The total spin of the ground state of a Heisenberg magnet on two triangles that share a side

Site i has spin sᵢ and spin vector Sᵢ (ħ = 1). How large can the total spin of a ground state be, and how much does a larger spin cost?
  (a) H = S₁·S₂ + S₁·S₃ + S₂·S₃ + S₂·S₄ + S₃·S₄, with all spins 1
  (b) H = 4S₁·S₂ + 4S₁·S₃ + 3S₂·S₃ + 4S₂·S₄ + 4S₃·S₄, with all spins 1

(a) First take the state with
  S₂ + S₃ (spin 2) and S₁ + S₄ (spin 2) coupled to spin 0, with scalar product −6
In a group of sites at its largest spin p, Sᵢ acts as sᵢ/p times the group's spin, and an inner bond gives sᵢsⱼ. This gives ⟨H⟩ = −3/2 − 3/2 + 1 − 3/2 − 3/2 = −5.

Over all pairs of a group with total spin S, Σ Sᵢ·Sⱼ = [S(S+1) − Σ sᵢ(sᵢ+1)]/2. Two groups of sites whose spins add up to p and q have, at total spin S, a scalar product of at least [S(S+1) − p(p+1) − q(q+1)]/2. When a block's field μ equals one of its allowed values of S, S(S+1)/2 − μS is least there. A multiplet of spin 2 or more has a member with Σᵢ Sᵢᶻ ≥ 2. On it, write H as the sum of the left sides in
  (1/2)[S₂·(S₁ + S₄) − 2(S₁ + S₂ + S₄)ᶻ] ≥ (1/2)[(6 − 2 − 6)/2 − 4] = −5/2
  (1/2)[S₃·(S₁ + S₄) − 2(S₁ + S₃ + S₄)ᶻ] ≥ −5/2
  (1/2)[S₁·S₂ + S₁·S₃ + S₂·S₃ − 2(S₁ + S₂ + S₃)ᶻ] ≥ (1/2)[(6 − 3·2)/2 − 4] = −2
  (1/2)[S₂·S₃ + S₂·S₄ + S₃·S₄ − 2(S₂ + S₃ + S₄)ᶻ] ≥ −2
  3Σᵢ Sᵢᶻ ≥ 6
The shared terms add up: 1/2 + 1/2 = 1 for S₁·S₂, S₂·S₄, S₁·S₃, S₃·S₄, S₂·S₃; −(1/2)·2 − (1/2)·2 − (1/2)·2 + 3 = 0 for S₂ᶻ, S₁ᶻ, S₄ᶻ, S₃ᶻ. So its energy is at least −3.

Every ground state therefore has spin at most 1, and reaching spin 2 costs at least −3 + 5 = 2. Numerically (uncertified) the two energies are −5.000 and −2.000, so that is 67% of the true cost.

(b) First take the state with
  S₂ + S₃ (spin 2) and S₁ + S₄ (spin 2) coupled to spin 0, with scalar product −6
This gives ⟨H⟩ = 4·(−3/2) + 4·(−3/2) + 3 + 4·(−3/2) + 4·(−3/2) = −21.

A multiplet of spin 1 or more has a member with Σᵢ Sᵢᶻ ≥ 1. On it, write H as the sum of the left sides in
  (3/4)[S₂·(S₁ + S₄) − 2(S₁ + S₂ + S₄)ᶻ] ≥ (3/4)[(6 − 2 − 6)/2 − 4] = −15/4
  (3/4)[S₃·(S₁ + S₄) − 2(S₁ + S₃ + S₄)ᶻ] ≥ −15/4
  (7/4)[(S₁ + S₄)·(S₂ + S₃) − (S₁ + S₂ + S₃ + S₄)ᶻ] ≥ (7/4)[(2 − 2·6)/2 − 1] = −21/2
  (3/2)[S₁·S₂ + S₁·S₃ + S₂·S₃ − (S₁ + S₂ + S₃)ᶻ] ≥ (3/2)[(2 − 3·2)/2 − 1] = −9/2
  (3/2)[S₂·S₃ + S₂·S₄ + S₃·S₄ − (S₂ + S₃ + S₄)ᶻ] ≥ −9/2
  (25/4)Σᵢ Sᵢᶻ ≥ 25/4
Here 3/4 + 7/4 + 3/2 = 4 for S₁·S₂, S₂·S₄, S₁·S₃, S₃·S₄; −(3/4)·2 − 7/4 − 3/2 − 3/2 + 25/4 = 0 for S₂ᶻ, S₃ᶻ; −(3/4)·2 − (3/4)·2 − 7/4 − 3/2 + 25/4 = 0 for S₁ᶻ, S₄ᶻ; 3/2 + 3/2 = 3 for S₂·S₃. So its energy is at least −83/4 = −20.75.

Every ground state therefore has spin 0, and reaching spin 1 costs at least −83/4 + 21 = 1/4 = 0.25. Numerically the two energies are −21.000 and −17.000, so that is 6.3% of the true cost.